19 + 1 unequal charges on the sphere S² with the logarithmic repulsion −ln r

20 classical particles lie on the unit sphere in ℝ³: 19 of kind A with charge q = 1 and 1 of kind B with charge q = 6. A pair at chord distance r has the energy qq′ times −ln r. Enclose the lowest total energy E₀.

Bounds are rounded outwards (lower ones down, upper ones up). Unless stated otherwise, gaps come from the printed bounds, and shares of the gap are rounded so that they add up.

With t = x·y = 1 − r²/2, two unit charges have f(t) = −½ ln(2 − 2t). The zonal polynomials of S² are P₁ = t, P₂ = (3t² − 1)/2, P₃ = (5t³ − 3t)/2, P₄ = (35t⁴ − 30t² + 3)/8, … By the addition theorem, Σ_ij z_i z_j P_k(t_ij) ≥ 0 for any weights z.

First take z = q. Then any h = Σ c_k P_k ≤ f with c₁, c₂, … ≥ 0 gives E₀ ≥ [625c₀ − 55h(1)]/2, as Σq = 25 and Σq² = 55. That is the Delsarte–Yudin problem for M = 125/11 ≈ 11.364 equal particles. If their low multipoles vanished, a particle's partners would have Σ t^j = M⟨t^j⟩ − 1, with the uniform average ⟨t^j⟩, that is −1, 2.7879, −1, 1.2727, −1, … The best h of degree m touches f at the nodes t of their Gauss or Radau rule, with weights w, and proves 27.5 Σ w f. The table uses the unrounded t and w.
m | t (w) | f(t) | lower bound
1 | −0.096 (10.36) | −0.3926 | −111.9
2 | −1 (2.5), 0.191 (7.86) | −0.6931, −0.2406 | −99.8
3 | −0.647 (4.78), 0.375 (5.58) | −0.5960, −0.1113 | −95.49
4 | −1 (0.89), −0.472 (4.61), 0.424 (4.86) | −0.6931, −0.5397, −0.07065 | −94.84

A single h touches f at the same t for all pairs, whatever their charges. Instead give pairs of the kinds a and b their own h_ab = c_ab + Σ G_k[a, b] P_k ≤ f. If the matrices G_k are positive semidefinite, each multipole term T_k = ½ Σ_ij q_i q_j G_k[a_i, a_j] P_k(t_ij) is nonnegative, and E is a constant plus Σ_pairs qq′(f − h_ab) + Σ T_k. A certificate of degree 4, checked in interval arithmetic, is
h_AA = −0.23115 + 0.6563 P₁ + 0.2753 P₂ + 0.1242 P₃ + 0.0432 P₄
h_AB = −0.27793 + 0.5303 P₁ + 0.1325 P₂ + 0.0152 P₃ − 0.0074 P₄
The lone B has no pair of its own, and G_k[B, B] = 0.4285, 0.0638, 0.0019, 0.0013. The G_k pass an exact positivity test, with determinants 6.5×10⁻⁶, 7.9×10⁻⁶, 4.9×10⁻⁶, 1.4×10⁻⁶. The constant is qq′c_ab for each pair, less ½q² Σ_k G_k[a, a] for each particle:
E₀ ≥ 171 × (−0.23115) + 114 × (−0.27793) − 9.5 × 1.099 − 18 × 0.4955 = −90.57017.

Semidefinite programs give the best certificates. The middle columns are the dual optimum's nearest shell with at least 0.05 partners, as t (partners), and are uncertified.
degree | A around A | A around B | lower bound | seconds
1 | 0.01 (18) | −0.25 (19) | −110.6 | 0.05
2 | 0.331 (13.78) | −0.068 (14.97) | −97.70 | 0.1
4 | 0.624 (7.61) | 0.087 (11.16) | −90.56 | 0.2
5 | 0.686 (5.97) | 0.153 (9.38) | −89.588 | 0.1
7 | 0.722 (4.86) | 0.199 (8.12) | −89.2029 | 0.2
12 | 0.724 (4.79) | 0.2 (8.12) | −89.1940 | 0.5
20 | 0.725 (4.74) | 0.203 (8.03) | −89.1884 | 0.6

The best of 800 numerical descents (point group Cs) has its nearest pairs in these ranges (up to four in a row).
pairs | t (partners) | energy of all such pairs
A around A | 0.78 to 0.65 (4.63), 0.58 (0.21), 0.4 (0.21), 0.31 to −0.01 (5.58) | −40.2920
A around B | 0.23 to 0.18 (8), −0.37 to −0.44 (5), −0.52 to −0.57 (3), −0.91 (3) | −48.8492
So −89.1884 ≤ E₀ ≤ −89.1412. Relative to the correlation energy (the 34.09 saved over random positions), the gap is 17% with a single h of degree 4, and with matrices 63% at degree 1, 25% at 2, 4.2% at 4, 1.3% at 5, 0.18% at 7, 0.15% at 12 and 0.14% at 20.

From unrounded values, the last gap comes from f − h on AA pairs (40%), T₆ (18%), T₇ (13%), T₃ (6%) and other terms, each no larger (23% in all). In the degree-20 certificate, the top eigenvectors of G₁, G₂, …, times the charges, weight a B 4.75, 2.68, 0.51, −1.04, −1.36, −0.57 times as much as an A, against the charge ratio 6.